Bounds on the magnetization of the ionic Hubbard model on a chain with triangles, four-rings and three sites per cell at n = 5/3

Spin-½ electrons move on an infinite one-dimensional lattice with sites A, B and C in each cell. Each cell's bonds, with the far end's cell offset in brackets, are of three types:
  α: A–B
  β: A–C, B–C
  γ: A–A(1), B–B(1)
Coordination numbers are 4 for A and B, and 2 for C.

  H = −Σ_bonds t T_ij + Σ_sites [U d_i + ε n_i],

with T_ij = Σ_σ (c†_iσ c_jσ + h.c.), n_i = n_i↑ + n_i↓ and d_i = n_i↑ n_i↓. Here t = 1 and U = 3; ε = −0.5 on A and B; ε = 0.5 on C. There are n = 5/3 electrons per site, or 5 per cell. Let m be twice the total Sᶻ per site, and e(m) the lowest energy per site at that m. How large can m be in a ground state, with and without a field term −b m?

Bounds are rounded outwards (lower ones down, upper ones up), and the lines' intercepts down. Percentages come from the printed numbers.

Lower bounds come from Anderson's argument. In a symmetry-averaged state equivalent terms have equal means, so one cell of H − μ Σ n_i − 2bSᶻ has the same mean as any cluster operator h with the same total coefficient for each type of term. That mean is at least the lowest level of h over all particle numbers. The equivalent sites are A ~ B. The coefficients are optimized on the sites A0 B0 C0 A1, and then on A0 B0 C0 A1 B1 C1 A2, there with T_ij and S_i·S_j allowed on further pairs (S_i the spin at i), in 5 s a point. Sites are named by position, so B1 is site B of cell 1. Upper bounds are from matrix-product states of bond dimension up to 56. The gap between the two is given relative to the energy 0.464 that the lowest trial state gains over uncorrelated sites, filled at random so as to minimize just the on-site terms. These have energy 1.500.

At m = 1/15, with sites numbered from 1 as listed, the coefficients on four sites, at μ = 4.8 and b = 0, round to
  h = −T_12 − 1.06 T_13 − 0.94 T_23 − 2 T_14 + 2.54 d_1 + 1.75 d_2 + 1.71 d_4 + 3 d_3 − 4.97 n_1 − 2.39 n_2 − 3.24 n_4 − 4.3 n_3.
With 0, 1, 2, … electrons the lowest levels are about 0.00, −6.93, −13.04, −16.88, −19.89, −20.99, −21.285, −21.289, −20.80. The proved minimum gives e ≥ [−21.2888 + 4.8 × 5]/3 ≥ 0.903. A separate certificate, not shown, has less rounded coefficients, and its own minimum over all particle numbers gives 0.904.

At m = 2/9, the coefficients on four sites, at μ = 4.8 and b = 0, round to
  h = −T_12 − 1.06 T_13 − 0.94 T_23 − 2 T_14 + 2.54 d_1 + 1.76 d_2 + 1.7 d_4 + 3 d_3 − 4.97 n_1 − 2.4 n_2 − 3.23 n_4 − 4.3 n_3.
The levels are about 0.00, −6.93, −13.04, −16.88, −19.88, −20.99, −21.285, −21.289, −20.80. The proved minimum gives e ≥ [−21.2888 + 4.8 × 5]/3 ≥ 0.903. A separate certificate with less rounded coefficients gives 0.904.

The table's other lower bounds, including all those on 7 sites, come from separate certificates that are not shown. Unless stated otherwise, what follows uses the better lower bound in each row. Full polarization is m = 1/3. Each certificate holds at every m, as a line of slope b below e(m).
m | lower bound, 4 sites | lower bound, 7 sites | upper bound | gap | the better bound's line
0 | 0.904 | 0.945 | 1.036 | 20% | 0.945
1/15 | 0.904 | 0.945 | 1.049 | 22% | 0.939 + 0.089m
1/9 | 0.904 | 0.950 | 1.043 | 20% | 0.937 + 0.113m
1/6 | 0.904 | 0.957 | 1.059 | 22% | 0.928 + 0.17m
1/5 | 0.904 | 0.966 | 1.051 | 18% | 0.888 + 0.388m
2/9 | 0.904 | 0.975 | 1.055 | 17% | 0.883 + 0.413m
1/3 | 0.904 | 1.029 | 1.089 | 13% | –
At full polarization any large enough b will do, so no line is listed.

Without a field, no line may lie above a trial energy at the ground state's m. Here the state with m = 0 reaches 1.036, and the table's lines give no useful limit on m. By convexity and spin reversal e(0) is the minimum, so full polarization costs at most 1.089 − 0.945 = 0.144 per site. These bounds do not show that it costs anything.

Convexity also brackets the field that holds a given m between chords (lower limits under 0.01 are left out):
  m = 1/15: b ≤ (1.089 − 0.945)/(4/15) ≤ 0.54
  m = 1/9: b ≤ (1.089 − 0.950)/(2/9) ≤ 0.63
  m = 1/6: b ≤ (1.089 − 0.957)/(1/6) ≤ 0.80
  m = 1/5: b ≤ (1.089 − 0.966)/(2/15) ≤ 0.93
  m = 2/9: b ≤ (1.089 − 0.975)/(1/9) ≤ 1.03